Ground-state phase diagram of the hard-core lattice gas on the lattice of corner-sharing octahedra

The infinite lattice of corner-sharing octahedra consists of the integer points (x, y, z) with exactly one odd coordinate, with metric R² = x² + y² + z². Each site has an occupation n = 0 or 1, and H = Σ V nᵢnⱼ − Σ μ nᵢ, counting each pair once, with couplings labelled by symmetry class. No two particles may form a pair of class 1, 2, 2′ or 3.

class | R² | example | pairs per site
1 | 2 | (1,0,0) to (0,1,0) | 4
2 | 4 | (0,1,0) to (2,1,0), ends share 2 class-1 neighbours | 2
2′ | 4 | (−1,0,0) to (1,0,0), ends share 4 class-1 neighbours | 1
3 | 6 | (2,1,0) to (0,0,1) | 8
4′ | 8 | (0,0,1) to (2,2,1), no site at its midpoint | 2
5 | 10 | (3,0,0) to (0,1,0) | 8

Bound the ground-state energy per site, E₀, for all real V₄′, V₅ and μ.

With spatial averages θ = ⟨n⟩ and P = ⟨nᵢnⱼ⟩, the energy per site is E = −μθ + 2V₄′P₄′ + 8V₅P₅. An inequality that holds in every state of a small cluster can be averaged over all the cluster's symmetry images. That makes it a linear constraint on these moments in any configuration, periodic or not. Below, a, b, c, … are the values on a cluster's sites, in order, and brackets give the classes of their pairs.

On the tetrahedron a (1,0,0), b (−2,1,0), c (1,2,0), d (0,1,2) [ac, ad, cd excluded; bd in class 4′; ab, bc in 5], the integer N = a−b+c+d has ⟨N⟩ = 2θ and ⟨N²⟩ = 4θ − 2P₄′ − 4P₅, so N(N−1) ≥ 0 gives L₁ = θ − P₄′ − 2P₅ ≥ 0.
On the 5-site cluster a (0,0,−1), b (0,−1,0), c (3,0,0), d (0,1,0), e (0,0,1) [ab, ad, ae, bd, be, de excluded; ac, bc, cd, ce in 5], N = a+b−c+d+e has ⟨N⟩ = 3θ and ⟨N²⟩ = 5θ − 8P₅, so N(N−1) ≥ 0 gives L₂ = θ − 4P₅ ≥ 0.
On a (1,0,0), b (0,1,0), c (2,1,0), d (1,2,0), e (0,0,1), f (2,0,1), g (0,2,1), k (2,2,1), l (1,0,2), m (0,1,2), o (2,1,2), p (1,2,2) [60 pairs excluded; ap, bo, cm, dl, ek, fg in 4′], N = a+b+c+d+e+f+g+k+l+m+o+p has ⟨N⟩ = 12θ and ⟨N²⟩ = 12θ + 12P₄′, so (N−1)(N−2) ≥ 0 gives L₃ = 1 − 12θ + 6P₄′ ≥ 0.

These, with the obvious P₄′ ≥ 0 and P₅ ≥ 0, enclose a polytope with 5 vertices. As E is linear, its least value at a vertex bounds E₀ from below.

vertex | k with Lₖ = 0 | θ | P₄′ | P₅ | E
I | 1, 2 | 0 | 0 | 0 | 0
II | 1, 3 | 1/6 | 1/6 | 0 | (2V₄′ − μ)/6
III | 3 | 1/12 | 0 | 0 | −μ/12
IV | 2, 3 | 1/12 | 0 | 1/48 | (2V₅ − μ)/12
V | 1, 2, 3 | 1/9 | 1/18 | 1/36 | (V₄′ + 2V₅ − μ)/9

Periodic structures realize these:
I: the empty lattice.
II: particles only at (1,0,0), with periods (2,2,0), (2,0,2), (0,2,2) (6-site cell, space group I4/mmm).
III: particles only at (0,0,1), with periods (2,2,2), (2,−2,2), (−2,2,2) (12-site cell, space group I4/mmm).
IV: particles only at (3,0,0), (0,0,1), with periods (2,0,2), (0,4,0), (4,0,−4) (24-site cell, space group Pbam).
V: particles only where 9x + 3y + 2z ≡ 0, 9, 12 mod 24 (36-site cell, space group Aem2).

As all 5 are realized, the bound is always exact. A realized vertex is a ground state wherever no adjacent vertex (in brackets) is lower:
I: 2V₄′ ≥ μ (II), μ ≤ 0 (III), 2V₅ ≥ μ (IV), V₄′ + 2V₅ ≥ μ (V).
II: μ ≥ 2V₄′ (I), μ ≥ 4V₄′ (III), 4V₅ + μ ≥ 4V₄′ (V).
III: μ ≥ 0 (I), 4V₄′ ≥ μ (II), V₅ ≥ 0 (IV).
IV: μ ≥ 2V₅ (I), V₅ ≤ 0 (III), 4V₄′ + 2V₅ ≥ μ (V).
V: μ ≥ V₄′ + 2V₅ (I), 4V₄′ ≥ 4V₅ + μ (II), μ ≥ 4V₄′ + 2V₅ (IV).

The last table starts from the box in which each moment has its own range, and admits the Lₖ by cluster size. It counts the region's vertices and those that a structure realizes. The searches whose results were kept took 0.2 s, with candidate clusters and inequalities already listed.

inequalities | vertices | realized | relative volume
none | 8 | 1 | 12400
up to 4 sites | 4 | 1 | 1040
up to 5 sites | 5 | 1 | 778
up to 12 sites | 5 | 5 | 1.00